Ground-state bootstrap of a soft mode with two components

On the whole of ℝ², with ħ = 1, H = ½(p_x² + p_y²) + V and
  V = 2(x² + y²) + (x² + y²)² + 0.25x²y² + 2x².
Bound the ground energy E₀ on both sides.

Bounds, including derived ones, are rounded outwards (lower ones down, upper ones up). Widths and growth factors come from the printed numbers, and keep two significant digits.

Expanded, V = x⁴ + 2.25x²y² + y⁴ + 4x² + 2y². The ground state is invariant under y → −y and x → −x. The partial derivatives of V are
  V_x = 4x³ + 4.5xy² + 8x
  V_y = 4.5x²y + 4y³ + 4y
Stationarity, ⟨[H, O]⟩ = 0, gives
  O = xp_x: ⟨p_x²⟩ = 4⟨x⁴⟩ + 4.5⟨x²y²⟩ + 8⟨x²⟩
  O = yp_y: ⟨p_y²⟩ = 4.5⟨x²y²⟩ + 4⟨y⁴⟩ + 4⟨y²⟩
So E₀ = ⟨ε⟩, with ε = 3x⁴ + 6.75x²y² + 3y⁴ + 8x² + 4y².

Every state has ⟨O†O⟩ ≥ 0, and the ground state also has ⟨O†[H, O]⟩ ≥ 0, as O cannot lower its energy. For O = ∂_x + W, with a polynomial W, these are ⟨P⟩ ≥ 0 and ⟨N⟩ ≥ 0, where
  P = xV_x + W² − W_x, N = ½V_xx − 2WV_x + 0.5|∇W|², and likewise in the other variables.

From below:
  O = ∂_x + 3.1x: P₁ = 4x⁴ + 4.5x²y² + 17.61x² − 3.1
  O = ∂_y + 2.3y: P₂ = 4.5x²y² + 4y⁴ + 9.29y² − 2.3
  ε − 0.5P₁ − 0.5P₂ = x⁴ + 2.25x²y² + y⁴ − 0.805x² − 0.645y² + 2.7
This equals 2.533 + 0.7x²y² + vᵀGv, where the positive pivots of G's Gaussian elimination show that it is a sum of squares:
  v = (y², x², 1), G = [1, 0.775, −0.3225; 0.775, 1, −0.4025; −0.3225, −0.4025, 0.167], pivots ≈ 1.0, 0.40, 0.0047
Hence E₀ ≥ 2.533.

From above:
  O = ∂_x + 3.3x: N₃ = −26.4x⁴ − 29.7x²y² − 46.8x² + 2.25y² + 9.445
  O = ∂_y + 2.8y: N₄ = −25.2x²y² − 22.4y⁴ + 2.25x² − 16.4y² + 5.92
  −ε − 0.16N₃ − 0.2N₄ = 1.224x⁴ + 3.042x²y² + 1.48y⁴ − 0.962x² − 1.08y² − 2.6952
This equals −2.9 + 0.4x²y² + vᵀGv:
  v = (y², x², 1), G = [1.48, 1.321, −0.54; 1.321, 1.224, −0.481; −0.54, −0.481, 0.2048], pivots ≈ 1.5, 0.045, 0.0078
Hence E₀ ≤ 2.9.

From below:
  O = ∂_x + 3x + 0.4x³ + 0.5xy²: P₅ = 0.16x⁶ + 0.4x⁴y² + 0.25x²y⁴ + 6.4x⁴ + 7.5x²y² + 15.8x² − 0.5y² − 3
  O = ∂_x + 3x + 0.4x³ + 0.5xy²: N₆ = −3.2x⁶ − 7.6x⁴y² − 4.5x²y⁴ − 29.68x⁴ − 33.9x²y² + 0.125y⁴ − 38.4x² + 3.75y² + 8.5
  O = ∂_y + 2.2y + 0.5x²y + 0.5y³: P₇ = 0.25x⁴y² + 0.5x²y⁴ + 0.25y⁶ + 6.7x²y² + 6.2y⁴ − 0.5x² + 7.34y² − 2.2
  O = ∂_y + 2.2y + 0.5x²y + 0.5y³: N₈ = −4.5x⁴y² − 8.5x²y⁴ − 4y⁶ + 0.125x⁴ − 22.55x²y² − 20.475y⁴ + 3.35x² − 8.3y² + 4.42
  ε − 0.592P₅ − 0.0298N₆ − 0.617P₇ − 0.0404N₈ = 0.00064x⁶ + 0.01723x⁴y² + 0.021x²y⁴ + 0.00735y⁶ + 0.090614x⁴ + 0.09734x²y² − 0.001935y⁴ − 0.03612x² − 0.00921y² + 2.701532
This equals 2.695 + 0.00064x⁶ + 0.066x²y² + Σ vᵀGv:
  v = (y², x², 1), G = [0.009265, 0.02367, −0.006855; 0.02367, 0.090614, −0.01806; −0.006855, −0.01806, 0.006532], pivots ≈ 0.0093, 0.030, 0.0015
  v = (y³, x²y, y), G = [0.00735, 0.0105, −0.0056; 0.0105, 0.01723, −0.008; −0.0056, −0.008, 0.0045], pivots ≈ 0.0074, 0.0022, 2.3×10⁻⁴
Hence E₀ ≥ 2.695.

Give weight 1 to x and y and weight 2 to each momentum. Both conditions, for all O up to a total weight, and stationarity, for products of two such O, form a semidefinite program in the moments. Its least and greatest ⟨H⟩ bound E₀, and its duals are checked exactly. The width between the bounds is relative to the zero-point energy, E₀ − min V ≈ 2.71.

constraints | free moments | lower | upper | width | seconds
⟨V⟩ with position moments only | 5 | 0 | none | — | 0.02
weight 2, without ⟨O†[H, O]⟩ ≥ 0 | 5 | 2.57 | none | — | 0.02
weight 2 (8 operators) | 5 | 2.57 | 2.89 | 0.12 | 0.05
weight 3 (16 operators) | 10 | 2.70597 | 2.7129 | 0.0026 | 0.08
weight 4 (30 operators) | 16 | 2.70625000 | 2.706267 | 6.3×10⁻⁶ | 0.1
weight 5 (50 operators) | 25 | 2.70625042 | 2.70625043 | 3.7×10⁻⁹ | 0.3

Trial states give E₀ ≤ 2.7075 (Hartree product) and E₀ ≤ 2.70625043 (44 oscillator states a variable). The bootstrap's upper bound passes the first at weight 4.

With constraints left out at weight 3, each bound's distance from the opposite end of the best interval, [2.70625042, 2.70625043], grows by the factor in brackets:

restriction | lower | upper
momenta appear in no product | 2.7045 (×6.2) | 2.88 (×26)
no O above weight 2 mixes variables | 2.694 (×44) | 2.729 (×3.4)
⟨O†O⟩ only without momenta | 1.61 (×3900) | 2.88 (×26)
⟨O†[H, O]⟩ ≥ 0 only to weight 2, stationarity kept | 2.57 (×490) | 2.89 (×28)
no O of weight 3 acts on y | 2.619 (×310) | 2.84 (×20)

The same constraints bound other means. The further columns are uncertified.

mean of | certified at weight 3 | a loose optimum at weight 2, without ⟨O†[H, O]⟩ ≥ 0 | Hartree product state
x² | [0.15289, 0.15362] | 0.1622 | 0.15
y² | [0.1895, 0.1915] | 0.21 | 0.19
x²y² | [0.0278, 0.0293] | 0 within 10⁻⁴ | 0.029
x⁴ | [0.0688, 0.0709] | 0.06089 | 0.069
p_x² | [1.6306, 1.6353] | 1.54 | 1.63

The loose optimum has ⟨x⁴⟩/⟨x²⟩² = 2.31, while the true ratio is in [2.91, 3.04]. The covariance of x² and y² is in [−0.0017, 0.0004], which leaves its sign open. O = y − 0.05x²y − 0.06y³ has zero mean, ⟨O[H, O]⟩ ≤ 0.4605 and ⟨O²⟩ ≥ 0.174, so E₁ − E₀ ≤ 2.647 (diagonalization gives 2.611).